Two-sided bounds on the π detachment energies of the pentadienyl anion

The pentadienyl anion, C₅H₇⁻, is the planar all-trans zigzag CH₂–CH–CH–CH–CH₂, numbered 1 to 5 in that order. Its chain bonds lie in the yz plane at ±30° to +y, with the even atoms towards +z, and all its angles are 120°. Its bonds, and their symmetric copies, are C1–C2 = 1.39, C2–C3 = 1.43 and C–H = 1.09 Å. Ĥ is the Coulomb Hamiltonian of 6 π electrons (32 more are frozen) in 5 orbitals: π₁² π₂² π₃² of Hartree–Fock (RHF) in cc-pVDZ, and the 2 virtual π combinations closest to the STO-3G space. Its rounded integrals define a finite-basis problem, not the continuum one. Energies are in eV, with totals counted from E(RHF) = −193.325 Eh. The Fock levels are π₁ −6.72 (31% on C3), π₂ −4.40 (29% each on C1 and C5), π₃ −0.25 (39% on C3), π₄ 12.37 (29% each on C2 and C4) and π₅ 16.16 (30% on C3). Percentages are uncertified weights of orbitals on atoms and, below, of vectors in excitations i → a of the RHF determinant (only the largest are listed).

ψ is the lowest of 28 ¹A₁ states (in C₂v). Bound the vertical detachment energies I₁ ≤ I₂ ≤ …, counted within each symmetry, to ²B₁ and ²A₂ states of C₅H₇ in the same orbitals, with trial spaces of up to n + 1 holes and n particles (1h, 2h1p, …) and sharp floors under higher levels. Bounds are rounded outwards. Widths are taken from the printed bounds; other table entries, intermediate steps and diagnostics use unrounded values.

As exceptions, the intervals for I + ε and comparisons between bounds come from the printed numbers. In the tables, the Ritz value θ₁ is an upper bound, and so is rounded up.

A converged Temple bound fixes ψ's energy at −1.0219. Counted from there, Ritz values θ_j are upper bounds on I_j. Let W be the Gram matrix of their residuals, with W₁₁ = σ₁². Let β_m be level m + 1, rounded down after an untimed diagonalization and proved by a Cholesky factorization, so that I_(m+1) ≥ β_m. If θ_m < β_m, the eigenvalues of the m×m matrix θ_j δ_jk − W_jk/√((β_m − θ_j)(β_m − θ_k)) are lower bounds on I₁ to I_m (Lehmann; Temple for m = 1).

²B₁ has 39 states, beginning with 88% π₃ hole, 54% π₁ hole, 33% π₃² → π₅ and 13% π₁ π₂ → π₄, and β₁ = 4.26, β₂ = 9.69 and β₃ = 10.50. The bare π₃ hole has θ = 0.247 + 1.022, and 41% of its variance is from 2h1p terms; its largest part is 19% π₁ π₂ π₃ → π₄ π₅. At 2h1p, θ₁ = 0.418, θ₂ = 5.532, W₁₁ = 20.76, W₂₂ = 20.93 and |W₁₂| = 0.5776. Temple gives I₁ ≥ 0.418 − 20.76/(4.26 − 0.418) ≈ −4.99. For m = 2 the diagonal is 0.418 − 20.76/9.272 = −1.82 and 5.532 − 20.93/4.158 = 0.50, and the coupling 0.5776/√(9.272×4.158) = 0.0930, so I₁ ≥ −1.83 and I₂ ≥ 0.50.
space | size | ms | θ₁ | σ₁ | I₁ ≥ (m = 1) | I₁ ≥ (m = 2) | I₁ ≥ (m = 3) | I₂ without β₁
1h | 2 | 0.2 | 1.27 | 5.27 | −8.04 | −5.93 | – | [−1.96, 7.74]
2h1p | 11 | 0.2 | 0.42 | 4.56 | −4.99 | −1.83 | – | [0.50, 5.54]
3h2p | 28 | 0.2 | −0.46 | 1.55 | −0.98 | −0.71 | −0.72 | [3.44, 4.49]
4h3p | 37 | 0.2 | −0.523 | 0.860 | −0.679 | −0.597 | −0.592 | [4.13, 4.30]

²A₂ has 36 states, beginning with 59% π₂ hole, 42% π₃² → π₄, 15% π₃² → π₄ and 60% π₁ π₃ → π₄, and β₁ = 7.66, β₂ = 8.67 and β₃ = 13.18. The bare π₂ hole has θ = 4.399 + 1.022, and 38% of its variance is from 2h1p terms; its largest part is 19% π₁ π₃ → π₄. At 3h2p, Temple gives I₁ ≥ 2.725 − 2.176²/(7.66 − 2.725) ≈ 1.76.
space | size | ms | θ₁ | σ₁ | I₁ ≥ (m = 1) | I₁ ≥ (m = 2) | I₁ ≥ (m = 3)
1h | 1 | 0.1 | 5.43 | 4.77 | −4.73 | – | –
2h1p | 10 | 0.2 | 3.61 | 4.43 | −1.25 | −15.27 | 1.01
3h2p | 26 | 0.2 | 2.73 | 2.18 | 1.76 | 0.28 | 2.21
4h3p | 35 | 0.2 | 2.570 | 0.829 | 2.434 | 2.455 | 2.504
At 4h3p, m = 3 is 2.1 times as tight as Temple. At 3h2p, m = 2 is 2.5 times looser than Temple.

The best bounds, including those from β, compare with Koopmans' theorem (ε is the Fock level, as rounded) as follows, for the distinct tabulated levels enclosed to within 2 eV:
state | largest part | I | width/I | Koopmans' −ε | I + ε
1 ²B₁ | 88% π₃ hole | [−0.592, −0.523] | 12% | 0.25 | [−0.842, −0.773]
1 ²A₂ | 59% π₂ hole | [2.504, 2.570] | 2.6% | 4.40 | [−1.896, −1.830]
2 ²B₁ | 54% π₁ hole | [4.26, 4.30] | 0.93% | 6.72 | [−2.46, −2.42]

In this space the anion lies above the neutral 1 ²B₁ state.